Enclosing the natural occupation numbers of 3-chloroaniline

3-Chloroaniline, C₆H₆ClN, is the planar ring C(NH₂)–CH–C(Cl)–CH–CH–CH, numbered 1 to 6 in that order, with N7 on C1 and Cl8 on C3. The ring atoms lie on a circle in the yz plane, with z pointing from its centre to C1 and numbers increasing from +z towards +y, and outside bonds are radial (120° angles within substituents). It has C1–C2 = 1.41, C2–C3 = 1.39, C3–C4 = 1.40, C4–C5 = 1.40, C5–C6 = 1.39, C6–C1 = 1.41, C1–N7 = 1.38, C3–Cl8 = 1.75, N–H = 1.01 and C–H = 1.09 Å. Ĥ is the Coulomb Hamiltonian of 10 π electrons (56 more are frozen) in 8 orbitals: π₁² π₂² π₃² π₄² π₅² of Hartree–Fock (RHF) in cc-pVDZ, and the 3 virtual π combinations closest to the STO-3G space. Its rounded integrals define a finite-basis problem, not the continuum one. Energies are in mEh, with totals counted from E(RHF) = −744.675 Eh. The Fock levels are π₁ −551 (21% on C1), π₂ −496 (47% on Cl8), π₃ −432 (28% on Cl8), π₄ −338 (30% on C2), π₅ −291 (29% on C4), π₆ 229 (31% on C3), π₇ 247 (35% on C1) and π₈ 460 (20% on C1). Percentages are uncertified weights of orbitals on atoms and, below, of vectors in excitations i → a of the RHF determinant (only the largest are listed).

ψ is the lowest of 1176 ¹A′ states (in Cs), and n₁ ≥ … ≥ n₈ are the eigenvalues of its spin-summed one-electron density matrix. Given sharp floors L under its energy and β under the next level, bound them from the energies E and occupations of trial states φ: the normalized Møller–Plesset wavefunctions through a given order. Bounds are rounded outwards. Widths are taken from the printed bounds; other table entries, intermediate steps and diagnostics use unrounded values.

As an exception, sums of occupations come from their rounded bounds. The margin (±) from Weyl's inequality is rounded up.

The second ¹A′ level (47% π₅ → π₆), rounded down, is β = 172. A verified Cholesky factorization of Ĥ − β plus a rank-one term proves that only ψ lies below it (this step needs the whole matrix, and is not timed below). A converged Temple bound gives L ≈ −64.5034. By Eckart, the angle between φ and ψ has sin²θ ≤ (E − L)/(β − L). Half of any orbital's occupation is a probability, sin²α, and no measurement separates two states by more than their angle, so α moves by at most θ. By min–max this holds for each n_k.

Order 2 lies 4.2370 above L, so θ ≤ arcsin √(4.2370/236.503) ≈ 0.1343. Its n₆ = 0.0465 has α = 0.1530, so ψ's lies between 2 sin²(0.1530 − θ) and 2 sin²(0.1530 + θ), in [0.0007, 0.1606]. Its n₅ = 1.9573 has α = 1.4241, so ψ's lies between 2 sin²(1.4241 − θ) and 2 sin²(1.4241 + θ), in [1.846, 2]. Weyl's inequality with the trace distance gives only n₆ = 0.0465 ± 0.268, which does not even prove it positive. The last column divides by the uncertified true n₆ = 0.0766.
φ | dimension | ms to find φ | E − L | θ ≤ | true θ (uncertified) | n₅ of φ | of ψ | n₆ of φ | of ψ | width/n₆
RHF | 1 | <0.1 | 64.5 | 0.550 | 0.30 | 2 | [1.454, 2] | 0 | [0, 0.546] | 7.1
order 1 | 136 | 3 | 13.9 | 0.245 | 0.15 | 1.9757 | [1.757, 2] | 0.0259 | [0, 0.247] | 3.2
order 2 | 901 | 6 | 4.24 | 0.135 | 0.086 | 1.9573 | [1.846, 2] | 0.0465 | [0.0007, 0.1606] | 2.1
order 3 | 1176 | 8 | 1.33 | 0.0750 | 0.048 | 1.9450 | [1.885, 1.984] | 0.0594 | [0.019, 0.121] | 1.3
order 4 | 1176 | 11 | 0.401 | 0.0413 | 0.026 | 1.9371 | [1.905, 1.963] | 0.0672 | [0.040, 0.100] | 0.78
order 6 | 1176 | 16 | 0.0314 | 0.0116 | 0.0069 | 1.9297 | [1.921, 1.938] | 0.0742 | [0.065, 0.084] | 0.25
order 8 | 1176 | 20 | 0.00179 | 0.00275 | 0.0015 | 1.9277 | [1.9256, 1.9298] | 0.0762 | [0.0741, 0.0784] | 0.056

With order 8's θ ≤ 0.00275:
occupation | φ's natural orbital | in φ | α | in ψ
n₁ | 47% π₂ | 1.9997 | 1.5592 | [1.99958, 1.99985]
n₂ | 41% π₂ | 1.9977 | 1.5372 | [1.99736, 1.99811]
n₃ | 59% π₁ | 1.9679 | 1.4438 | [1.9665, 1.9694]
n₄ | 70% π₅ | 1.9296 | 1.3821 | [1.9275, 1.9317]
n₅ | 75% π₄ | 1.9277 | 1.3795 | [1.9256, 1.9298]
n₆ | 100% π₆ | 0.0762 | 0.1965 | [0.0741, 0.0784]
n₇ | 100% π₇ | 0.0704 | 0.1888 | [0.0684, 0.0725]
n₈ | 100% π₈ | 0.0307 | 0.1241 | [0.0293, 0.0321]

The weak occupations, from n₆ on, add up to [0.171, 0.183], while 10 less the others gives [0.171, 0.184]. Between 0.02 and 1.98, a common rule for choosing active orbitals, lie n₃ to n₈, and provably no others. Lowering L by 0.1 would widen n₆ to [0.061, 0.093], by 1 to [0.034, 0.134] and by 10 to [0, 0.303].